From D towards DQG, one inequality at a time: HSBr, (10e, 7o)

The model geometry is Cs, with these bond lengths in Å: S–Br 2.21; S–H 1.35. Angle: H–S–Br 95°. H is the Coulomb Hamiltonian of 10 electrons in the 7 natural orbitals of a ¹A′ CASSCF/cc-pVDZ solution, with 21 inner orbitals (16 a′, 5 a″) kept full. This finite model is defined by its integrals in double precision, and its lower bounds say nothing about the continuum.

Orbitals (Cs labels; main atomic weights):
1 (a″): π(S–Br); Br 4p 75%, S 3p 25%
2 (a″): π*(S–Br); S 3p 75%, Br 4p 25%
3 (a′): on S; S 3s 86%
4 (a′): σ(S–H); S 3p 59%, H 1s 39%
5 (a′): σ(S–Br); Br 4p 53%, S 3p 45%
6 (a′): σ*(S–Br); S 3p 51%, Br 4p 41%
7 (a′): σ*(S–H); H 1s 51%, S 3p 36%

The determinant Φ with occupations |2222200⟩ lies at −2970.4891 hartree. E is H's lowest singlet eigenvalue, in millihartree (mEh) from there, and −E will be called the correlation energy. Starting from the D lower bound, how much does each short violated inequality of type Q or G buy?

Energy bounds are rounded outwards (lower ones down, upper ones up). The gaps and percentages that follow come from the printed numbers.

⟨H⟩ is linear in the one- and two-electron density matrices (the moments), so its minimum under conditions that every state obeys is a lower bound, here certified in interval arithmetic. The minimizing moments are called the optimum. With annihilators a, occupations n = a†a and their total N, ⟨B†B⟩ ≥ 0 for any linear combination B of monomials aa (D), a†a† (Q) or a†a (G). The moments are spin-invariant, and obey the sum rules ⟨X(N − 10)⟩ = ⟨XS_z⟩ = 0 for X = 1 or a†a.

Full CI (106 ¹A′ functions) gives a state Ψ with the leading weights |2222200⟩ 0.962, |2222020⟩ 0.021, |2220202⟩ 0.011, |2202220⟩ 0.0011, |2212111⟩ 0.00076, |2022220⟩ 0.00067 and occupations 1.999, 1.998, 1.996, 1.975, 1.956, 0.049, 0.027. Ψ proves E ≤ −39.071 and is numerically exact, so a lower bound's gap to that is its own slack. D gives E ≥ −5623.0, a gap of 14292% of the correlation energy, and DQG gives E ≥ −40.919 (4.7%, in 0.2 s). Each step below finds a few monomials that expose a violation in the last optimum, imposes the condition on all their combinations (a small block of its matrix), and minimizes again. Progress is given as a share of the way from D to DQG. Moments are uncertified, and those of the D optimum include the occupations 0.023, 0.013, 3.796, 0.714, 4.162, 1.165, 0.128.

Step 1. The optimum violates G on orbitals 3 [on S] and 5 [σ(S–Br)]. For B = a†₅↑a₃↑, B†B = n₃↑(1−n₅↑) = n₃↑ − n₃↑n₅↑ has the mean 0.022 in Ψ, but −4.410 in that optimum. Then E ≥ −5419.7, up by 203.3, and 3.6% of the way.

Step 2. The optimum violates G on orbitals 1 [π(S–Br)] and 3 [on S]. For B = a†₃↑a₁↓, B†B = n₁↓(1−n₃↑) = n₁↓ − n₁↓n₃↑ has the mean 0.002 in Ψ, but −3.548 in that optimum. Then E ≥ −4934.7, up by 485.0, and 12% of the way.

Step 3. The optimum violates G on orbitals 3 [on S], 4 [σ(S–H)] and 5 [σ(S–Br)]. Take B₁ = a†₅↑a₄↓ and B₂ = a†₃↑a₄↓.
rounded mean of | Ψ | after step 2
B₁†B₁ = n₄↓(1−n₅↑) = n₄↓ − n₄↓n₅↑ | 0.022 | −0.545
B₂†B₂ = (1−n₃↑)n₄↓ = n₄↓ − n₃↑n₄↓ | 0.002 | −0.631
B₁†B₂ = −n₄↓a†₃↑a₅↑ | 0.000 | 1.983
The last column's −0.631 for B₂ is already impossible, and the cross term makes it worse. For B = B₁ − B₂, ⟨B†B⟩ = −0.545 − 0.631 − 2×1.983 = −5.142, against 0.024 in Ψ. Then E ≥ −4828.8, up by 105.9, and 14% of the way.

Step 4. The optimum violates G on orbitals 1 [π(S–Br)] and 4 [σ(S–H)]. For B = a†₄↑a₁↓, B†B = n₁↓(1−n₄↑) = n₁↓ − n₁↓n₄↑ has the mean 0.013 in Ψ, but −2.341 in that optimum. Then E ≥ −4622.1, up by 206.7, and 18% of the way.

Step 5. The optimum violates G on orbitals 3 [on S], 5 [σ(S–Br)] and 6 [σ*(S–Br)]. Take B₁ = a†₆↑a₃↓ and B₂ = a†₅↑a₃↓.
rounded mean of | Ψ | after step 4
B₁†B₁ = n₃↓(1−n₆↑) = n₃↓ − n₃↓n₆↑ | 0.975 | −0.049
B₂†B₂ = n₃↓(1−n₅↑) = n₃↓ − n₃↓n₅↑ | 0.022 | −0.526
B₁†B₂ = −n₃↓a†₅↑a₆↑ | 0.000 | 1.683
The last column's −0.526 for B₂ is already impossible, and the cross term makes it worse. For B = B₁ − B₂, ⟨B†B⟩ = −0.049 − 0.526 − 2×1.683 = −3.941, against 0.997 in Ψ. Then E ≥ −4496.2, up by 125.9, and 20% of the way.

Step 6. The optimum violates G on orbitals 1 [π(S–Br)], 2 [π*(S–Br)] and 3 [on S]. Take B₁ = a†₁↑a₃↑ and B₂ = a†₂↑a₃↑.
rounded mean of | Ψ | after step 5
B₁†B₁ = (1−n₁↑)n₃↑ = n₃↑ − n₁↑n₃↑ | 0.000 | 0.098
B₂†B₂ = (1−n₂↑)n₃↑ = n₃↑ − n₂↑n₃↑ | 0.001 | −0.484
B₁†B₂ = −n₃↑a†₂↑a₁↑ | 0.000 | 1.395
The last column's −0.484 for B₂ is already impossible, and the cross term makes it worse. For B = B₁ − B₂, ⟨B†B⟩ = 0.098 − 0.484 − 2×1.395 = −3.176, against 0.001 in Ψ. Then E ≥ −4372.4, up by 123.8, and 22% of the way.

Step 7. The optimum violates G on orbital 3 [on S]. For B = a†₃↑a₃↓, B†B = (1−n₃↑)n₃↓ = n₃↓ − n₃↑n₃↓ has the mean 0.001 in Ψ, but −0.974 in that optimum. Then E ≥ −4303.8, up by 68.6, and 24% of the way.

Step 8. The optimum violates G on orbitals 1 [π(S–Br)], 2 [π*(S–Br)], 3 [on S] and 5 [σ(S–Br)]. Take B₁ = a†₁↑a₂↑ and B₂ = a†₃↓a₅↓.
rounded mean of | Ψ | after step 7
B₁†B₁ = (1−n₁↑)n₂↑ = n₂↑ − n₁↑n₂↑ | 0.000 | −0.097
B₂†B₂ = (1−n₃↓)n₅↓ = n₅↓ − n₃↓n₅↓ | 0.002 | −0.321
B₁†B₂ = a†₂↑a₁↑a†₃↓a₅↓ = a†₂↑a†₃↓a₅↓a₁↑ | 0.000 | −1.048
The last column's −0.321 for B₂ is already impossible, and the cross term makes it worse. For B = B₁ + B₂, ⟨B†B⟩ = −0.097 − 0.321 − 2×1.048 = −2.514, against 0.002 in Ψ. Then E ≥ −4077.3, up by 226.5, and 28% of the way.

Step 9. The optimum violates Q on orbitals 3 [on S] and 4 [σ(S–H)]. Take B₁ = a†₃↑a†₄↓ and B₂ = a†₄↑a†₄↓.
rounded mean of | Ψ | after step 8
B₁†B₁ = (1−n₃↑)(1−n₄↓) = 1 − n₃↑ − n₄↓ + n₃↑n₄↓ | 0.000 | 0.034
B₂†B₂ = (1−n₄↑)(1−n₄↓) = 1 − n₄↑ − n₄↓ + n₄↑n₄↓ | 0.012 | −0.375
B₁†B₂ = −(1 − n₄↓)a†₄↑a₃↑ | 0.000 | 1.099
The last column's −0.375 for B₂ is already impossible, and the cross term makes it worse. For B = B₁ − B₂, ⟨B†B⟩ = 0.034 − 0.375 − 2×1.099 = −2.539, against 0.012 in Ψ. Then E ≥ −3730.0, up by 347.3, and 34% of the way.

Step 10. The optimum violates G on orbitals 1 [π(S–Br)], 5 [σ(S–Br)] and 6 [σ*(S–Br)]. Take B₁ = a†₅↑a₁↓ and B₂ = a†₆↑a₁↓.
rounded mean of | Ψ | after step 9
B₁†B₁ = n₁↓(1−n₅↑) = n₁↓ − n₁↓n₅↑ | 0.022 | −0.040
B₂†B₂ = n₁↓(1−n₆↑) = n₁↓ − n₁↓n₆↑ | 0.975 | −0.380
B₁†B₂ = −n₁↓a†₆↑a₅↑ | 0.000 | −1.310
The last column's −0.380 for B₂ is already impossible, and the cross term makes it worse. For B = B₁ + B₂, ⟨B†B⟩ = −0.040 − 0.380 − 2×1.310 = −3.040, against 0.997 in Ψ. Then E ≥ −3682.9, up by 47.1, and 35% of the way.

Some later steps, taken in the same way:
step | type | the block's lowest eigenvalue | E ≥ | of the way | gap over −E
15 | G | −1.2 | −3361.2 | 41% | 8503%
20 | G | −0.88 | −2984.3 | 47% | 7538%
30 | G | −0.70 | −2511.0 | 56% | 6327%
40 | Q | −0.50 | −2276.1 | 60% | 5726%

At step 10, withdrawing the block of step 1, 2, 3, 4, 5, 6, 7, 8, 9 or 10 would cost under 0.1, 186.9, 290.0, 87.0, 253.2, 147.8, 58.6, 129.7, 383.2 or 47.1 mEh. After step 40, the whole matrices still have an eigenvalue of −1.1 in Q and −5.2 in G.